Ising dimerized zigzag chain, with J₁, J₂, J₃, J₄, J₅, J₆ and h

Each cell of an infinite dimerized zigzag chain has spins a and b, each ±1. A prime marks a spin of the previous cell, and a double prime one of the cell before that. The energy is the sum over cells of w = J₁ab + J₂ab′ + J₃(aa′ + bb′) + J₄ba′ + J₅ab″ + J₆(abb′ + aa′b′) − h(a + b). Bound the least energy per cell, E₀, over all sequences, for (J₁, J₂, J₃, J₄, J₅, J₆, h) = (1, 1, 2, −1, 1, 1, 7), (8, −4, 4, 7, −4, 6, 22) and (1, 1, 1, 2, 1, −1, 3).

Write a cell (a, b) as U = ++, X = +−, Y = −+ or D = −−. A sequence is a walk v → v′ on 16 states, the last two cells, and w(x) is the cost of appending x. For any function u, u(v′) − u(v) telescopes, so E₀ ≥ min [w + u(v′) − u(v)] over all steps. Any cycle's mean cost is an upper bound, and the best u reaches the minimum mean cycle.

For (1, 1, 2, −1, 1, 1, 7), no step is cheaper than appending U to XX, so E₀ ≥ 1 − 1 − 1 − 1 − 2 − 14 = −18. Howard's policy iteration chooses one step p from each state, at first the cheapest. It keeps the best cycle, reroutes the states that miss it, and solves u(v) = w − (cycle mean) + u(v′) along p. The next round takes the steps of least w + u(v′). The table gives each round's p, after rerouting, and its u.

v | w(U) | w(X) | w(Y) | w(D) | p₁ | u₁ | p₂ | u₂ | p₃ | u₃ | p₄ | u₄
UU | −6 | 2 | −6 | 10 | U | 0 | X | 10 | Y | 8/3 | Y | 0
UX | −16 | 4 | −4 | 16 | U | −12 | U | 0 | U | −8/3 | U | −6
UY | −10 | −6 | 2 | 14 | U | −4 | X | 2 | X | 0 | X | −3
UD | −16 | 0 | 0 | 16 | U | −12 | U | 0 | U | −8/3 | U | −6
XU | −8 | 0 | −4 | 12 | U | −2 | X | 8 | Y | 14/3 | U | 1
XX | −18 | 2 | −2 | 18 | U | −14 | U | −2 | U | −14/3 | U | −8
XY | −12 | −8 | 4 | 16 | U | −6 | X | 0 | X | −2 | X | −5
XD | −18 | −2 | 2 | 18 | U | −14 | U | −2 | U | −14/3 | U | −8
YU | −6 | 2 | −6 | 10 | U | 0 | X | 10 | Y | 8/3 | Y | 0
YX | −16 | 4 | −4 | 16 | U | −12 | U | 0 | U | −8/3 | U | −6
YY | −10 | −6 | 2 | 14 | U | −4 | X | 2 | X | 0 | X | −3
YD | −16 | 0 | 0 | 16 | U | −12 | U | 0 | U | −8/3 | U | −6
DU | −8 | 0 | −4 | 12 | U | −2 | X | 8 | Y | 14/3 | U | 1
DX | −18 | 2 | −2 | 18 | U | −14 | U | −2 | U | −14/3 | U | −8
DY | −12 | −8 | 4 | 16 | U | −6 | X | 0 | X | −2 | X | −5
DD | −18 | −2 | 2 | 18 | U | −14 | U | −2 | U | −14/3 | U | −8

Gaps are relative to the full range of the energy per cell, from the minimum to the maximum mean cycle, 27.
Round 1: repeating (U) gives E₀ ≤ −6. A worst step, UY → YX, gives E₀ ≥ −6 − 12 + 4 = −14, a gap of 30%.
Round 2: repeating (UX) gives E₀ ≤ −8. A worst step, UU → UY, gives E₀ ≥ −6 + 2 − 10 = −14, a gap of 22%.
Round 3: repeating (XUY) gives E₀ ≤ −26/3. A worst step, XU → UU, gives E₀ ≥ −8 + 8/3 − 14/3 = −10, a gap of 4.9%.
Round 4: repeating (YXUU) gives E₀ ≤ −9. Take u = u₄. Then no excess Δ = w + u(v′) − u(v) + 9 is negative:

v | u | Δ(U) | Δ(X) | Δ(Y) | Δ(D)
UU | 0 | 3 | 5 | 0 | 13
UX | −6 | 0 | 11 | 6 | 23
UY | −3 | 2 | 0 | 11 | 20
UD | −6 | 0 | 7 | 10 | 23
XU | 1 | 0 | 2 | 1 | 14
XX | −8 | 0 | 11 | 10 | 27
XY | −5 | 2 | 0 | 15 | 24
XD | −8 | 0 | 7 | 14 | 27
YU | 0 | 3 | 5 | 0 | 13
YX | −6 | 0 | 11 | 6 | 23
YY | −3 | 2 | 0 | 11 | 20
YD | −6 | 0 | 7 | 10 | 23
DU | 1 | 0 | 2 | 1 | 14
DX | −8 | 0 | 11 | 10 | 27
DY | −5 | 2 | 0 | 15 | 24
DD | −8 | 0 | 7 | 14 | 27

Δ vanishes along YX → XU → UU → UY → YX, which repeats (UUYX), so E₀ = J₄ − J₆ − h = −9. No other cycle ties. A cheapest fault, …(UUYX) UYX (UUYX)…, pays 1 on XU → UY. Now vary h ≥ 0 alone. As E₀ is concave, certificates at the crossings and limits (not shown) prove the whole table.

a ground state | E₀ | range
(XY) | −6 | 0 ≤ h ≤ 3
(UYX) | (−12 − 2h)/3 | 3 ≤ h ≤ 6
(UUYX) | −2 − h | 6 ≤ h ≤ 10
(U) | 8 − 2h | h ≥ 10

For (8, −4, 4, 7, −4, 6, 22), no step is cheaper than appending U to UY, so E₀ ≥ 8 − 4 − 7 − 4 − 44 = −51.

v | w(U) | w(X) | w(Y) | w(D) | p₁ | u₁ | p₂ | u₂ | p₃ | u₃
UU | −17 | −23 | −5 | 45 | X | 5 | X | 9 | X | 9
UX | −41 | −7 | 3 | 45 | U | 0 | U | 0 | U | 0
UY | −51 | −29 | 1 | 79 | U | −18 | U | −10 | U | −10
UD | −51 | 11 | −15 | 55 | U | −10 | U | −10 | U | −10
XU | −9 | −15 | −13 | 37 | X | 13 | Y | 9 | Y | 9
XX | −33 | 1 | −5 | 37 | U | 8 | U | 8 | U | 8
XY | −43 | −21 | −7 | 71 | U | −10 | U | −2 | U | −2
XD | −43 | 19 | −23 | 47 | U | −2 | Y | 7 | U | −2
YU | −17 | −23 | −5 | 45 | X | 5 | X | 9 | X | 9
YX | −41 | −7 | 3 | 45 | U | 0 | U | 0 | U | 0
YY | −51 | −29 | 1 | 79 | U | −18 | U | −10 | U | −10
YD | −51 | 11 | −15 | 55 | U | −10 | U | −10 | U | −10
DU | −9 | −15 | −13 | 37 | X | 13 | Y | 9 | Y | 9
DX | −33 | 1 | −5 | 37 | U | 8 | U | 8 | U | 8
DY | −43 | −21 | −7 | 71 | U | −10 | U | −2 | U | −2
DD | −43 | 19 | −23 | 47 | U | −2 | Y | 7 | U | −2

Gaps are relative to the full range, 79.
Round 1: repeating (UX) gives E₀ ≤ −28. A worst step, XU → UY, gives E₀ ≥ −13 − 18 − 13 = −44, a gap of 20%.
Round 2: repeating (UYUX) gives E₀ ≤ −32. A worst step, XD → DU, gives E₀ ≥ −43 + 9 − 7 = −41, a gap of 11%.
Round 3: repeating (UYUX) gives E₀ ≤ −32. Take u = u₃. Then no excess Δ = w + u(v′) − u(v) + 32 is negative:

v | u | Δ(U) | Δ(X) | Δ(Y) | Δ(D)
UU | 9 | 15 | 0 | 8 | 58
UX | 0 | 0 | 33 | 33 | 75
UY | −10 | 0 | 13 | 33 | 111
UD | −10 | 0 | 61 | 25 | 95
XU | 9 | 23 | 8 | 0 | 50
XX | 8 | 0 | 33 | 17 | 59
XY | −2 | 0 | 13 | 17 | 95
XD | −2 | 0 | 61 | 9 | 79
YU | 9 | 15 | 0 | 8 | 58
YX | 0 | 0 | 33 | 33 | 75
YY | −10 | 0 | 13 | 33 | 111
YD | −10 | 0 | 61 | 25 | 95
DU | 9 | 23 | 8 | 0 | 50
DX | 8 | 0 | 33 | 17 | 59
DY | −2 | 0 | 13 | 17 | 95
DD | −2 | 0 | 61 | 9 | 79

Δ vanishes along UY → YU → UX → XU → UY, which repeats (UXUY), so E₀ = J₅ − J₆ − h = −32. No other cycle ties. A cheapest fault, …(UXUY) UY (UXUY)…, pays 8 on YU → UY. Now vary h ≥ 0 alone.

a ground state | E₀ | range
(XXDYY) | (2h − 73)/5 | 0 ≤ h ≤ 3/2
(UYX) | (−39 − 2h)/3 | 3/2 ≤ h ≤ 9
(UXUY) | −10 − h | 9 ≤ h ≤ 37
(U) | 27 − 2h | h ≥ 37

For (1, 1, 1, 2, 1, −1, 3), no step is cheaper than appending U to XD, so E₀ ≥ 1 − 1 − 2 − 2 − 1 − 6 = −11.

v | w(U) | w(X) | w(Y) | w(D) | p₁ | u₁ | p₂ | u₂ | p₃ | u₃ | p₄ | u₄
UU | −1 | −1 | 1 | 1 | U | 0 | X | 8/3 | D | 8/5 | D | 8/5
UX | −1 | −1 | −3 | 5 | Y | −8 | Y | 0 | Y | 0 | Y | 0
UY | −5 | 3 | −3 | 5 | U | −4 | U | 4/3 | U | 4/5 | U | 4/5
UD | −9 | −1 | −3 | 13 | U | −10 | U | −14/3 | U | −18/5 | U | −18/5
XU | −3 | −3 | 3 | 3 | U | −2 | X | 2/3 | X | 6/5 | X | 6/5
XX | −3 | −3 | −1 | 7 | U | −4 | U | 4/3 | U | 12/5 | Y | 2
XY | −7 | 1 | −1 | 7 | U | −6 | U | −2/3 | U | −6/5 | U | −6/5
XD | −11 | −3 | −1 | 15 | U | −12 | U | −20/3 | U | −28/5 | U | −28/5
YU | −1 | −1 | 1 | 1 | U | 0 | X | 8/3 | D | 8/5 | D | 8/5
YX | −1 | −1 | −3 | 5 | Y | −8 | Y | 0 | Y | 0 | Y | 0
YY | −5 | 3 | −3 | 5 | U | −4 | U | 4/3 | U | 4/5 | U | 4/5
YD | −9 | −1 | −3 | 13 | U | −10 | U | −14/3 | U | −18/5 | U | −18/5
DU | −3 | −3 | 3 | 3 | U | −2 | X | 2/3 | X | 6/5 | X | 6/5
DX | −3 | −3 | −1 | 7 | U | −4 | X | 2 | U | 12/5 | Y | 2
DY | −7 | 1 | −1 | 7 | U | −6 | U | −2/3 | U | −6/5 | U | −6/5
DD | −11 | −3 | −1 | 15 | U | −12 | U | −20/3 | U | −28/5 | U | −28/5

Gaps are relative to the full range, 96/5.
Round 1: repeating (U) gives E₀ ≤ −1. A worst step, UU → UX, gives E₀ ≥ −1 − 8 = −9, a gap of 42%.
Round 2: repeating (YUX) gives E₀ ≤ −11/3. A worst step, UU → UD, gives E₀ ≥ 1 − 14/3 − 8/3 = −19/3, a gap of 14%.
Round 3: repeating (YUDUX) gives E₀ ≤ −21/5. A worst step, XX → XY, gives E₀ ≥ −1 − 6/5 − 12/5 = −23/5, a gap of 2.1%.
Round 4: repeating (YUDUX) gives E₀ ≤ −21/5. Take u = u₄. Then no excess Δ = w + u(v′) − u(v) + 21/5 is negative:

v | u | Δ(U) | Δ(X) | Δ(Y) | Δ(D)
UU | 8/5 | 16/5 | 8/5 | 22/5 | 0
UX | 0 | 22/5 | 26/5 | 0 | 18/5
UY | 4/5 | 0 | 32/5 | 6/5 | 24/5
UD | −18/5 | 0 | 44/5 | 18/5 | 76/5
XU | 6/5 | 8/5 | 0 | 34/5 | 12/5
XX | 2 | 2/5 | 6/5 | 0 | 18/5
XY | −6/5 | 0 | 32/5 | 26/5 | 44/5
XD | −28/5 | 0 | 44/5 | 38/5 | 96/5
YU | 8/5 | 16/5 | 8/5 | 22/5 | 0
YX | 0 | 22/5 | 26/5 | 0 | 18/5
YY | 4/5 | 0 | 32/5 | 6/5 | 24/5
YD | −18/5 | 0 | 44/5 | 18/5 | 76/5
DU | 6/5 | 8/5 | 0 | 34/5 | 12/5
DX | 2 | 2/5 | 6/5 | 0 | 18/5
DY | −6/5 | 0 | 32/5 | 26/5 | 44/5
DD | −28/5 | 0 | 44/5 | 38/5 | 96/5

Δ vanishes along UD → DU → UX → XY → YU → UD, which repeats (UXYUD), so E₀ = (J₁ + J₂ − 6J₃ − 3J₄ − 3J₅ + 2J₆ − 2h)/5 = −21/5. No other cycle ties. A cheapest fault, …(UXYUD) UUD (UXYUD)…, pays 8/5 on DU → UU. Now vary J₆ alone.

a ground state | E₀ | range
(U) | 1 + 2J₆ | J₆ ≤ −3
(UXYUD) | (2J₆ − 19)/5 | −3 ≤ J₆ ≤ 4/7
(UX) | −3 − J₆ | 4/7 ≤ J₆ ≤ 8/3
(UYX) | (−1 − 6J₆)/3 | J₆ ≥ 8/3